Barta's bound for the Heisenberg model on an 11-site fragment of the square lattice

For 11 spins 1/2, H = Σ Sᵢ·Sⱼ over 14 bonds: 1–2, 1–3, 2–4, 3–4, 4–5, 4–7, 5–6, 5–8, 6–9, 7–8, 7–10, 8–9, 8–11, 10–11. Bound the lowest energy E with total Sᶻ = 1/2, and the step from E to the lowest energy with Sᶻ = 3/2.

Bounds are rounded outwards (lower ones down, upper ones up) unless marked “about”. Errors and the step's range come from the printed bounds.

Rotating the sublattice {1,4,6,8,10} by π about z (Marshall) makes every exchange element −1/2, so E ≥ min Hψ/ψ for any ψ > 0 on the 462 configurations with 5 spins down. By Lieb–Mattis the ground state has spin (6 − 5)/2 = 1/2, so E is its energy. If a counts antiparallel bonds, ψ = 1 has Hψ/ψ = 3.5 − a. As a is at most 14 and averages 14×2×5×6/(11×10) = 84/11, −10.5 ≤ E ≤ −4.136.

Take ψ = tᵃ with t = 1.32. Exchanging an antiparallel bond's spins adds −½t^(the change in a) to the diagonal energy. The worst configuration at each a:
a | configurations | down spins of the worst | Hψ/ψ
14 | 1 | {1,4,6,8,10} | −3.5 − ½(4t⁻² + 2t⁻³ + 4t⁻⁴ + 4t⁻⁵) ≥ −6.241
12 | 10 | {2,3,6,8,10} | −2.5 − ½(2 + 2t⁻¹ + 4t⁻² + 2t⁻³ + 2t⁻⁴) ≥ −6.170
11 | 12 | {1,4,5,9,10} | −2 − ½(t + 2 + 3t⁻¹ + 5t⁻²) ≥ −6.232
10 | 39 | {1,2,6,8,10} | −1.5 − ½(t⁴ + t² + 2t⁻¹ + 2t⁻² + 2t⁻³ + 2t⁻⁴) ≥ −5.985
9 | 72 | {1,4,5,6,10} | −1 − ½(t⁵ + t² + 1 + 2t⁻¹ + 4t⁻²) ≥ −6.281
8 | 93 | {1,4,5,7,8} | −0.5 − ½(2t³ + 2t² + 2 + 2t⁻²) ≥ −6.117
7 | 132 | {2,4,5,6,10} | −½(t⁵ + 3t² + t + 1 + t⁻¹) ≥ −6.157
6 | 58 | {2,4,5,7,8} | 0.5 − ½(t⁴ + 2t³ + 3t²) ≥ −5.932
5 | 32 | {2…6} | 1 − ½(2t⁵ + t² + 2) ≥ −4.879
4 | 9 | {1,2,3,6,9} | 1.5 − ½(t⁴ + t³ + 2t²) ≥ −2.911
3 | 4 | {5,6,8,9,11} | 2 − ½(2t⁵ + t²) ≥ −2.879
So E ≥ −6.281. Raising t worsens the row a = 9, and lowering it a = 14. Numerically, those values of a hold 17% and 18% of the true state's weight.

For comparison, H is the sum of the stars of 2 and 4 bonds around {1,4,6,8,10}, with the minima −(2 + 2)/4 and −(4 + 2)/4, so E ≥ −3×1 − 2×1.5 = −6.

The eigenvector certifies −5.67340 ≤ E ≤ −5.67339. Barta's and Rayleigh's bounds, each optimized, with parameters counted after symmetry and errors relative to that upper end:
  tᵃ (1 parameter): −6.261 (10%) and −5.358 (5.6%)
  a factor per bond and site (13 parameters): −5.993 (5.6%) and −5.505 (3.0%)
  + pairs at distance 2 (23 parameters): −5.814 (2.5%) and −5.655 (0.32%)
  + all pairs (27 parameters): −5.805 (2.3%) and −5.660 (0.24%)
Rayleigh's best t is about 1.455, and at its unrounded value Barta's bound is about −8.0.

With 4 spins down, such functions give [−4.933, −4.74]. So by them alone the step lies between −4.933 + 5.66 = 0.727 and −4.74 + 5.805 = 1.065. That sector's eigenvector certifies [−4.75674, −4.75673], and the two eigenvectors narrow the difference to [0.91665, 0.91667].